Four spin-½ electrons on Haldane's sphere at 2l = 5 with Coulomb repulsion in the n = 1 level, total spin 0

N = 4 spin-½ electrons share the 6 orbitals of one Landau level on a sphere, a finite shell with l = 5/2. That is the value 2l = (3/2) N − 1 of the singlet ν = 2/3 state. With n_m the number of pairs of angular momentum 2l − m (spin triplets for odd m, singlets otherwise), and Haldane's pseudopotentials V_m as coefficients,
H = 0.9976 n₀ + 0.7243 n₁ + 0.9018 n₂ + 0.6554 n₃ + 0.5849 n₄ + 0.5585 n₅.
These are the rounded values for 1/r (in units of e²/εℓ) in the n = 1 Landau level, with r the chord in magnetic lengths ℓ and radius √(3/2). There is no neutralizing background. Bound the lowest energy E with total spin S = 0.

Bounds are rounded outwards (lower ones down, upper ones up), and the certificate's constant down. Gaps come from the printed numbers.

The 6 numbers n_m ≥ 0 sum to 6, of which S(S + 1)/2 + 3N(N − 2)/8 = 3 are triplets. Spread evenly over the pair states they give 4.791, the mean energy of all 105 states with S = S_z = 0. The best S = 0 vector in 29 occupation states (30 ms) gives E ≤ 4.312. Gaps to the upper bound are given as shares of the 0.479 gained below that mean.

Minimizing ⟨H⟩ over mean n_m, under conditions that every state obeys, bounds E from below. The rank-k density multipole has the square G_k = 4 + 2 Σ R_k(m) n_m ≥ 0, where the 6j symbol in R_k(m) = 6(−1)^m{5/2 5/2 5−m; 5/2 5/2 k} makes it a polynomial in x = (5 − m)(6 − m)/17.5 − 1: R₁ = x, R₂ = (105 x² + 6 x − 35)/64. The spin density gives G′_k = 12 + 2 (Σ_triplet − 3 Σ_singlet) R_k n_m ≥ 0.
With G₁ alone, the minimum 3.986 has n₀ = 1/7, n₁ = 3 and n₄ = 20/7, where R₁ ≈ 0.714, 0.143, −0.886 and G₁ = 0.
With G₁, …, G₃ alone, the minimum 4.016 has n₀ = 23/91, n₁ = 253/91, n₃ = 20/91 and n₄ = 250/91, where R₃ ≈ 0.119, −0.452, 0.414, −0.314 and G₁ = G₃ = 0.
Each row gives the bound, and the multipole that its minimum violates most (relative to its constant term), both from unrounded n_m.
conditions | E ≥ | gap | worst multipole | time
G_k, k ≤ 1 | 3.986 | 68% | G′₂ = −2.6 | <1 ms
G_k, k ≤ 2 | 3.986 | 68% | G′₂ = −2.6 | <1 ms
G_k, k ≤ 3 | 4.016 | 62% | G′₂ = −2.1 | <1 ms
all G_k, G′_k | 4.062 | 52% | all ≥ 0 | <1 ms
Onsager's choice, subtracting the potential's own multipole expansion, gives 3.636 (gap 141%).

A rounded certificate for the full linear program subtracts
0.0937 G₁ + 0.0284 G₃ + 0.0265 G′₂ − 0.1237 (triplets − 3)
from H, leaving the constant −1.1775 and pair energies ≥ 0.8732. So E ≥ 6·0.8732 − 1.1775 ≥ 4.061. The best trial state's excess of 0.251 over that sits, by unrounded values, in G′₂ (41%), G₁ (26%), G₃ (24%) and n₀ (9%). The unrounded certificate, which isn't printed, proves the stronger 4.062.

For cubic O, O†O + OO† has no three-body part, so it constrains the n_m too. Its positivity for O = a†a†a† (T1: 10 blocks up to 2×2, 20 ms) leaves the bound as it is. Adding O = a†a†a (T2: 15 blocks up to 6×6, 40 ms) gives 4.249 (gap 13%). In all, 4.249 ≤ E ≤ 4.312, with the lower bound from the run with T2, whose own certificate isn't printed.

The mean n_m at each optimum, and the structure factor from all the unrounded n_m (uncertified):
m | x | spread evenly | linear program | + T1, T2 | best trial
0 | 0.71 | 1.57 | 0 | 0.00 | 0.55
1 | 0.14 | 1.80 | 2.98 | 2.52 | 2.14
2 | −0.31 | 1.00 | 0.43 | 1.12 | 0.70
3 | −0.66 | 1.00 | 0.01 | 0.48 | 0.78
4 | −0.89 | 0.43 | 2.57 | 1.88 | 1.75
5 | −1.00 | 0.20 | 0.01 | 0.00 | 0.08
G_k/4 for k = 1, …, 5, linear program: 0, 1.01, 0, 0.67, 1.90.
+ T1, T2: 0.01, 0.78, 0.44, 0.79, 1.62.
Best trial: 0.17, 1.07, 0.53, 0.71, 1.46.

The same conditions, spin by spin:
S | E ≥ | E ≤
0 | 4.249 | 4.312
1 | 4.104 | 4.221
2 | 4.009 | 4.010
So the ground state has S = 2.